Order of two Bloch levels at X in a rectangular lattice with plane group p2mm

A particle in the infinite continuum has H = −∇² + V, with

V = −C₁ − 1.5 C₂ + C₃
C₁ = cos y
C₂ = cos x cos y
C₃ = cos 2x

The coordinates are the phases bᵢ·r of the cell's reciprocal basis, so ∇² = ∂x² + 1.5∂y², with energies in units of ħ²b₁²/2m. Reciprocal vectors G = (h, j) have integer entries, and |G|² = h² + 1.5j².

At Bloch vector k = (1/2, 0), sector A is odd under (x, y) → (−x, y) and (−x, −y). Sector B is even under (−x, y) and (x, −y). Bound their lowest levels, E_A and E_B, and Δ = E_B − E_A.

Bounds are rounded outwards (lower ones down, upper ones up). Percentages and bounds on Δ come from the printed numbers.

Term by term V ≥ −(1×1 + 1.5×1 + 1×1) = −3.5, and subdividing the cell proves V ≥ v = −2.29.

Sector A has symmetrized waves of kinetic energy 0.25, 1.75, 2.25, …, of which seven are needed.

function | kinetic energy t | mean square
f₁ = sin(x/2) | 0.25 | 1/2
f₂ = sin(x/2) cos y | 1.75 | 1/4
f₃ = sin(3x/2) | 2.25 | 1/2
f₄ = sin(3x/2) cos y | 3.75 | 1/4
f₅ = sin(5x/2) | 6.25 | 1/2
f₆ = sin(5x/2) cos y | 7.75 | 1/4
f₇ = sin(7x/2) | 12.25 | 1/2

C₁f₁ = f₂
C₂f₁ = −(1/2) f₂ + (1/2) f₄
C₃f₁ = −(1/2) f₃ + (1/2) f₅
Vf₁ = −0.25 f₂ − 0.5 f₃ − 0.75 f₄ + 0.5 f₅
C₁f₃ = f₄
C₂f₃ = (1/2) f₂ + (1/2) f₆
C₃f₃ = −(1/2) f₁ + (1/2) f₇
Vf₃ = −0.5 f₁ − 0.75 f₂ − f₄ − 0.75 f₆ + 0.5 f₇

So f₁ has energy θ = 0.25, and squared couplings (after normalization) w₂ = 0.25²/2 = 0.03125, w₃ = 0.5² = 0.25, w₄ = 0.75²/2 = 0.28125 and w₅ = 0.5² = 0.25. Orthogonal to f₁ and f₃, H ≥ t + v ≥ 1.75 − 2.29 = −0.54. So E = −0.779 is a lower bound if the Schur complement of H − E on f₁ and f₃ is nonnegative. Each other function lowers that by at most the product of its couplings over t + v − E, which leaves 1/2 × [[a, b], [b, c]], with
a = 1.029 − 0.03125/0.239 − 0.28125/2.239 − 0.25/4.739 ≥ 0.7198
c = 3.029 − 0.28125/0.239 − 0.5/2.239 − 0.28125/6.239 − 0.25/10.739 ≥ 1.5605
|b| = |−0.5 − 0.09375/0.239 − 0.375/2.239| ≤ 1.0598
As a > 0 and ac ≥ b², E_A ≥ −0.779. From above, f₁ + u f₃ has energy (0.25 − u + 2.25 u²)/(1 + u²), and u = 0.24 gives E_A ≤ 0.132.

Sector B starts at t = 0.25, 1.75, 2.25, …, of which eight are needed.

function | t | mean square
g₁ = cos(x/2) | 0.25 | 1/2
g₂ = cos(x/2) cos y | 1.75 | 1/4
g₃ = cos(3x/2) | 2.25 | 1/2
g₄ = cos(3x/2) cos y | 3.75 | 1/4
g₅ = cos(5x/2) | 6.25 | 1/2
g₆ = cos(x/2) cos 2y | 6.25 | 1/4
g₇ = cos(5x/2) cos y | 7.75 | 1/4
g₈ = cos(3x/2) cos 2y | 8.25 | 1/4

C₁g₁ = g₂
C₂g₁ = (1/2) g₂ + (1/2) g₄
C₃g₁ = (1/2) g₃ + (1/2) g₅
Vg₁ = −1.75 g₂ + 0.5 g₃ − 0.75 g₄ + 0.5 g₅
C₁g₂ = (1/2) g₁ + (1/2) g₆
C₂g₂ = (1/4) g₁ + (1/4) g₃ + (1/4) g₆ + (1/4) g₈
C₃g₂ = (1/2) g₄ + (1/2) g₇
Vg₂ = −0.875 g₁ − 0.375 g₃ + 0.5 g₄ − 0.875 g₆ + 0.5 g₇ − 0.375 g₈

Here θ = 0.25, and w₂ = 1.75²/2 = 1.53125, w₃ = 0.5² = 0.25, w₄ = 0.75²/2 = 0.28125 and w₅ = 0.5² = 0.25. Keeping g₁ and g₂, with E = −0.65 below 2.25 − 2.29:
a = 0.9 − 0.25/0.61 − 0.28125/2.11 − 0.25/4.61 ≥ 0.302
c = 1.2 − 0.140625/0.61 − 0.125/2.11 − 0.3828125/4.61 − 0.125/6.11 − 0.0703125/6.61 ≥ 0.796
|b| = |−0.875 + 0.1875/0.61 + 0.1875/2.11| ≤ 0.479
As a > 0 and ac ≥ b², E_B ≥ −0.65. From above, g₁ + u g₂ has energy (0.25 − 1.75 u + 0.875 u²)/(1 + 0.5 u²), and u = 0.8 gives E_B ≤ −0.44.

So far −0.782 ≤ Δ ≤ 0.339, which leaves the order open. Now let P project on a sector's n functions of least kinetic energy, listed above or not. Ritz's upper bound ignores the rest. Schur's lower bound keeps the couplings to them, but lowers V to −2.29 among them. Aronszajn's lowers W = V + 2.29 ≥ 0 to WP(PWP)⁻¹PW, and also bounds the second level, which Temple's inequality needs.

sector | n | Ritz (upper) | Schur | Aronszajn | Temple | (upper − best lower)/splitting | time
A | 1 | 0.25 | −0.65 | −0.59 | no bound | 202% | 3 ms
A | 3 | 0.08 | −0.36 | −0.24 | −0.67 | 77% | 3 ms
A | 7 | −0.1117 | −0.1226 | −0.1216 | −0.1689 | 2.4% | 3 ms
A | 16 | −0.1201168 | −0.1201240 | −0.1201239 | −0.1202331 | 0.0017% | 4 ms
B | 1 | 0.25 | −1.56 | −1.09 | no bound | 322% | 3 ms
B | 3 | −0.45 | −0.58 | −0.57 | −0.77 | 29% | 4 ms
B | 7 | −0.5321 | −0.5367 | −0.5366 | −0.5483 | 1.1% | 4 ms
B | 16 | −0.535631 | −0.535653 | −0.535653 | −0.535841 | 0.0053% | 4 ms
B | 36 | −0.53565075 | −0.53565076 | −0.53565076 | −0.53565076 | 2.4×10⁻⁶% | 6 ms

Hence −0.41553396 ≤ Δ ≤ −0.41552685, and B is lower. Among all the levels at this k (uncertified), E_A is band 2 and E_B is band 1.

First-order perturbation theory gives Δ = 0, missing the splitting. Second order gives 0.25 − 0.03125/1.5 − 0.25/2 − 0.28125/3.5 − 0.25/6 ≈ −0.018 for A, which is provably too high, by about 25% of |Δ|. For B it gives 0.25 − 1.53125/1.5 − 0.25/2 − 0.28125/3.5 − 0.25/6 ≈ −1.018, which is provably too low, by about 116% of |Δ|.

Against E_A ≈ −0.12012, at n = 7 the Ritz value, −0.11171, is 0.00841 too high and the Schur bound, −0.12256, is 0.00244 too low. The omitted part of the state has mean kinetic energy 9.8 and mean potential −0.3 (uncertified), where the bound assumes −2.29. Giving every omitted function the least of their kinetic energies, 8.25, makes the Schur bound −0.12590, which multiplies its error by 2.4. Using the floor −3.5 instead makes the Schur bound −0.12483, which multiplies its error by 1.9.